Free energy of the Ising antiferromagnet in a field on a two-dimensional net with coordination 5 and 6

The infinite net has sites A, B, C and D in each cell (x,y). The bonds are A–A(0,1), A–C(−1,0), A–D, A–D(0,−1), B–C, B–C(0,−1), B–C(0,1), B–D, B–D(0,−1), C–C(0,1), D–D(0,1) and their translates, where a bare letter means cell 0. Each site has a spin + or −, and δᵢⱼ is 1 for equal spins and 0 otherwise, while uᵢ is 1 for + and 0 for −. The Boltzmann weight has a factor (3/4)^δᵢⱼ for each bond and 2^uᵢ for each site. Up to a shift of the energy's zero, that is H = −ΣJσᵢσⱼ − hΣσᵢ with βJ = −0.144 and βh = 0.347. Z sums these weights on a box of N sites with free boundaries. Bound p = lim (ln Z)/N, which is −βf per site.

Bounds are rounded outwards (lower ones down, upper ones up). Gaps and percentages come from the printed numbers.

Give the states +, − independent probabilities (3/5, 2/5) on every site. By Gibbs–Bogoliubov, p is at least any state's entropy plus its mean log weight, here 0.6730 + (143/100) ln(3/4) + (3/5) ln 2, so p ≥ 0.6775.

Order the sites by y, then x, then letter, and write the weight as a product of one factor W per site, which depends on that site and on a few earlier ones, its shield. Summing over the last site turns its W into a number R(shield), and so on backwards, so each site multiplies Z by between min R and max R. Moving a positive factor from some sites in one W to their translates in another leaves p unchanged, and can make R more even. Each site is numbered 0, and its shield 1, 2, … is the first k of its list, but always includes those before the semicolon, with which it interacts.
A: C(−1,0), D(0,−1), A(0,−1); C(0,−1), B(−1,0), B(0,−1), D(−1,0), D(1,−1), A(1,−1), A(−1,0)
B: D(0,−1), C(0,−1); A, B(0,−1), D(1,−1), A(1,−1), C(−1,0), B(−1,0), C(1,−1), D(−1,0)
C: B, C(0,−1), B(0,−1); D(1,−1), A(1,−1), A, D(0,−1), C(1,−1), C(−1,0), B(1,−1)
D: B, A, D(0,−1); C, C(−1,0), B(−1,0), D(−1,0), D(1,−1), A(1,−1), A(−1,0)

With nothing moved, only the sites that interact with site 0 matter.
A: W = (3/4)^(δ₀₁ + δ₀₂ + δ₀₃) · 2^u₀, so R(+++) = 27/32 + 1 = 59/32, R(++−) = R(+−+) = R(−++) = 9/8 + 3/4 = 15/8, R(+−−) = R(−+−) = R(−−+) = 3/2 + 9/16 = 33/16, R(−−−) = 2 + 27/64 = 155/64.
B: W = (3/4)^(δ₀₁ + δ₀₂) · 2^u₀, so R(++) = 9/8 + 1 = 17/8, R(+−) = R(−+) = 3/2 + 3/4 = 9/4, R(−−) = 2 + 9/16 = 41/16.
C: W = (3/4)^(δ₀₁ + δ₀₂ + δ₀₃) · 2^u₀, so R(+++) = 27/32 + 1 = 59/32, R(++−) = R(+−+) = R(−++) = 9/8 + 3/4 = 15/8, R(+−−) = R(−+−) = R(−−+) = 3/2 + 9/16 = 33/16, R(−−−) = 2 + 27/64 = 155/64.
D: W = (3/4)^(δ₀₁ + δ₀₂ + δ₀₃) · 2^u₀, so R(+++) = 27/32 + 1 = 59/32, R(++−) = R(+−+) = R(−++) = 9/8 + 3/4 = 15/8, R(+−−) = R(−+−) = R(−−+) = 3/2 + 9/16 = 33/16, R(−−−) = 2 + 27/64 = 155/64.
Hence 59/32 × 17/8 × 59/32 × 59/32 ≤ e^(4p) ≤ 155/64 × 41/16 × 155/64 × 155/64, and 0.647 ≤ p ≤ 0.899.

At k = 2, move factors from 3 of A to 0 of A; 1 of A to 0 of C; 2 of A to 0 of D; 2 of B to 0 of C; 1 of B to 0 of D; 2 of C to 0 of C; 1 of D to 0 of B and 3 of D to 0 of D.
A: W = (3/4)^(δ₀₁ + δ₀₂ + δ₀₃) · 2^u₀ · (11/12)^(u₀ − u₁ − u₂ − u₃), so R(+++) = 1.004 + 1.298 = 2.302, R(++−) = R(+−+) = R(−++) = 1.227 + 0.893 = 2.120, R(+−−) = R(−+−) = R(−−+) = 1.500 + 0.614 = 2.114, R(−−−) = 1.833 + 0.422 = 2.255.
B: W = (3/4)^(δ₀₁ + δ₀₂) · 2^u₀ · (12/11)^(u₁ + u₂) · (15/16)^u₀, so R(++) = 1215/968 + 144/121 = 2367/968, R(+−) = R(−+) = 135/88 + 9/11 = 207/88, R(−−) = 15/8 + 9/16 = 39/16.
C: W = (3/4)^(δ₀₁ + δ₀₂ + δ₀₃) · 2^u₀ · (11/12)^(2u₀) · (7/8)^(u₀ − u₂), so R(+++) = 0.709 + 1.143 = 1.852, R(++−) = R(−++) = 0.945 + 0.857 = 1.802, R(+−+) = 0.827 + 0.750 = 1.577, R(+−−) = R(−−+) = 1.1029 + 0.5625 ≈ 1.665, R(−+−) = 1.260 + 0.643 = 1.903, R(−−−) = 1.470 + 0.422 = 1.892.
D: W = (3/4)^(δ₀₁ + δ₀₂ + δ₀₃) · 2^u₀ · (11/12)^(2u₀) · (16/15)^u₁ · (8/9)^(u₀ − u₃), so R(+++) = 0.756 + 1.200 = 1.956, R(++−) = 1.696, R(+−+) = 1.908, R(+−−) = 1.795, R(−++) = 1.789, R(−+−) = 1.120 + 0.563 = 1.683, R(−−+) = 1.893, R(−−−) = 1.916.
Hence, rounding outwards, 2.113 × 207/88 × 1.577 × 1.682 ≤ e^(4p) ≤ 2.303 × 2367/968 × 1.904 × 1.957, and 0.644 ≤ p ≤ 0.761.

Next, arbitrary moved factors are optimized for each side separately, the lower one by a local search. The upper bound is then the Markov entropy decomposition, which replaces the entropy per site by that of a site given its shield. Gaps are relative to Δ = p − 0.6442, the gain over uniformly random states, which is 0.0571 at the midpoint of the best bounds.
k | shield states | p ≥ | p ≤ | gap/Δ | time
2 | 28 | 0.688 | 0.716 | 49% | 0.2 s
3 | 32 | 0.691 | 0.713 | 39% | 0.2 s
4 | 64 | 0.6968 | 0.7059 | 16% | 0.2 s
5 | 128 | 0.6998 | 0.7027 | 5.1% | 0.3 s
6 | 256 | 0.7006 | 0.7019 | 2.3% | 0.3 s
7 | 512 | 0.70114 | 0.70142 | 0.49% | 0.5 s
8 | 1,024 | 0.701209 | 0.701308 | 0.17% | 2 s
9 | 2,048 | 0.701229 | 0.701289 | 0.11% | 6 s
10 | 4,096 | 0.701244 | 0.701278 | 0.060% | 24 s

The Bethe approximation, 0.7039, lies 4.6% of Δ above the best upper bound. At k = 7, the upper bound is 0.899 with nothing moved, 0.7493 with one-site factors, 0.70189 with pairs, 0.70143 with triples and 0.70142 with four-site factors, as with all factors.

The local distribution that attains the k = 10 upper bound has, uncertified, ⟨δᵢⱼ⟩ = 0.460 and ⟨uᵢ⟩ = 0.591, against 0.520 and 0.600 in the product state. With the weight 2^(uᵢ) changed to w^(uᵢ), the bounds on p are these.
w | product state ≥ | k = 7 ≥ | k = 7 ≤
5/4 | 0.412 | 0.43761 | 0.43796
3/2 | 0.511 | 0.53638 | 0.53670
5/3 | 0.571 | 0.59545 | 0.59577
2 | 0.677 | 0.70114 | 0.70142
5/2 | 0.814 | 0.83639 | 0.83663
3 | 0.930 | 0.95168 | 0.95189
5 | 1.280 | 1.29712 | 1.29724